Eleven impenetrable particles of unequal masses

Point particles of masses 2, 1, 1, 3, 2, 2, 3, 6, 2, 4 and 4 keep that order in a hard box of length 1. H = −Σ(1/mᵢ)∂ᵢ², and ψ vanishes at every contact, so this is a billiard in an 11-simplex. Bound its ground energy E, in units of π².

Bounds are rounded outwards (lower ones down, upper ones up). Percentages come from the printed bounds.

Equal masses m are free fermions with E = 506/m, and adding mass lowers E, so 253/3 ≤ E ≤ 506.

Let s₀, …, s₁₁ be the gaps. Their product φ is positive, and its local energy Hφ/φ, whose minimum is a lower bound (Barta), is 1/(s₀s₁) + 2/(s₁s₂) + 2/(s₂s₃) + 2/(3s₃s₄) + 1/(s₄s₅) + 1/(s₅s₆) + 2/(3s₆s₇) + 1/(3s₇s₈) + 1/(s₈s₉) + 1/(2s₉s₁₀) + 1/(2s₁₀s₁₁). Apply AM–GM with the weights (7, 7, 8, 4, 6, 6, 5, 3, 7, 4, 6)/63. The resulting monomial is least at s = (7, 14, 15, 12, 10, 12, 11, 8, 10, 11, 10, 6)/126, so π²E ≥ 8×63³/(6⁶·7¹⁴·8¹⁶·10³⁰·11²²·12⁴⁰·14²⁸·15²⁰·16⁴·18³·24⁶)^(1/63), or E ≥ 138.0.

Dropping the kinetic energy of every (k + 1)-th particle turns it into a wall that may stand anywhere. A block between walls costs e/length², and by Hölder the blocks together cost at least (Σ∛e)³. Unequal blocks are triangles and tetrahedra, certified by finite elements. Their e and all cube roots are rounded down.

k | frozen particles | blocks' masses and e | cost
1 | 1, 3, 5, 7, 9, 11 | (1) 1; (3) 1/3; (2) 1/2; (6) 1/6; (4) 1/4 | (1 + 0.693 + 0.793 + 0.550 + 0.629)³ ≥ 49.22
1 | 2, 4, 6, 8, 10 | (2) 1/2; (1) 1; (2) 1/2; (3) 1/3; (2) 1/2; (4) 1/4 | (0.793 + 1 + 0.793 + 0.693 + 0.793 + 0.629)³ ≥ 103.8
2 | 1, 4, 7, 10 | (1, 1) 5; (2, 2) 5/2; (6, 2) 1.555; (4) 1/4 | (1.709 + 1.357 + 1.158 + 0.629)³ ≥ 114.2
2 | 2, 5, 8, 11 | (2) 1/2; (1, 3) 3.111; (2, 3) 2.062; (2, 4) 1.821 | (0.793 + 1.459 + 1.272 + 1.221)³ ≥ 106.8
2 | 3, 6, 9 | (2, 1) 3.643; (3, 2) 2.062; (3, 6) 1.214; (4, 4) 5/4 | (1.538 + 1.272 + 1.066 + 1.077)³ ≥ 121.5
3 | 1, 5, 9 | (1, 1, 3) 10.12; (2, 3, 6) 4.415; (4, 4) 5/4 | (2.163 + 1.640 + 1.077)³ ≥ 116.2
3 | 2, 6, 10 | (2) 1/2; (1, 3, 2) 8.346; (3, 6, 2) 4.622; (4) 1/4 | (0.793 + 2.028 + 1.665 + 0.629)³ ≥ 133.8
3 | 3, 7, 11 | (2, 1) 3.643; (3, 2, 2) 6.125; (6, 2, 4) 3.962 | (1.538 + 1.829 + 1.582)³ ≥ 121.2
3 | 4, 8 | (2, 1, 1) 11.25; (2, 2, 3) 6.125; (2, 4, 4) 4.581 | (2.240 + 1.829 + 1.660)³ ≥ 188.0

Each particle moves in k of its k + 1 rows, so E ≥ 49.22 + 103.8 ≥ 153.0, E ≥ (114.2 + 106.8 + 121.5)/2 ≥ 171.2 and E ≥ (116.2 + 133.8 + 121.2 + 188.0)/3 ≥ 186.4. From above, try Πsᵃ, with a power a for each gap.

gap | adjacent Σ1/m | a | Σ(1/m)/(2a − 1) | mean s
s₀ | 1/2 | 5/4 | 1/3 | 3.5/47 = 0.074
s₁ | 1/2 + 1 = 3/2 | 7/4 | 3/5 | 4.5/47 = 0.096
s₂ | 1 + 1 = 2 | 2 | 2/3 | 5/47 = 0.106
s₃ | 1 + 1/3 = 4/3 | 7/4 | 8/15 | 4.5/47 = 0.096
s₄ | 1/3 + 1/2 = 5/6 | 3/2 | 5/12 | 4/47 = 0.085
s₅ | 1/2 + 1/2 = 1 | 3/2 | 1/2 | 4/47 = 0.085
s₆ | 1/2 + 1/3 = 5/6 | 3/2 | 5/12 | 4/47 = 0.085
s₇ | 1/3 + 1/6 = 1/2 | 5/4 | 1/3 | 3.5/47 = 0.074
s₈ | 1/6 + 1/2 = 2/3 | 5/4 | 4/9 | 3.5/47 = 0.074
s₉ | 1/2 + 1/4 = 3/4 | 3/2 | 3/8 | 4/47 = 0.085
s₁₀ | 1/4 + 1/4 = 1/2 | 5/4 | 1/3 | 3.5/47 = 0.074
s₁₁ | 1/4 | 1 | 1/4 | 3/47 = 0.064

With Σ(2a + 1) = 47 and the fourth column's sum, Dirichlet's integral gives π²E ≤ 46×45×(1873/360)/4. A polynomial factor improves on it:

degree | terms | E ≤ | excess over 188.0 | time
0 | 1 | 272.9 | 45% | 10 ms
1 | 12 | 269.9 | 44% | 9 ms
2 | 78 | 250.3 | 33% | 30 ms
3 | 364 | 244.3 | 30% | 0.6 s

So 188.0 ≤ E ≤ 244.3, where the lower bound is the cost of freezing particles 4 and 8, since each row is a bound by itself. The last trial state has the mean gaps (0.071, 0.103, 0.114, 0.099, 0.085, 0.089, 0.084, 0.071, 0.076, 0.081, 0.070, 0.057).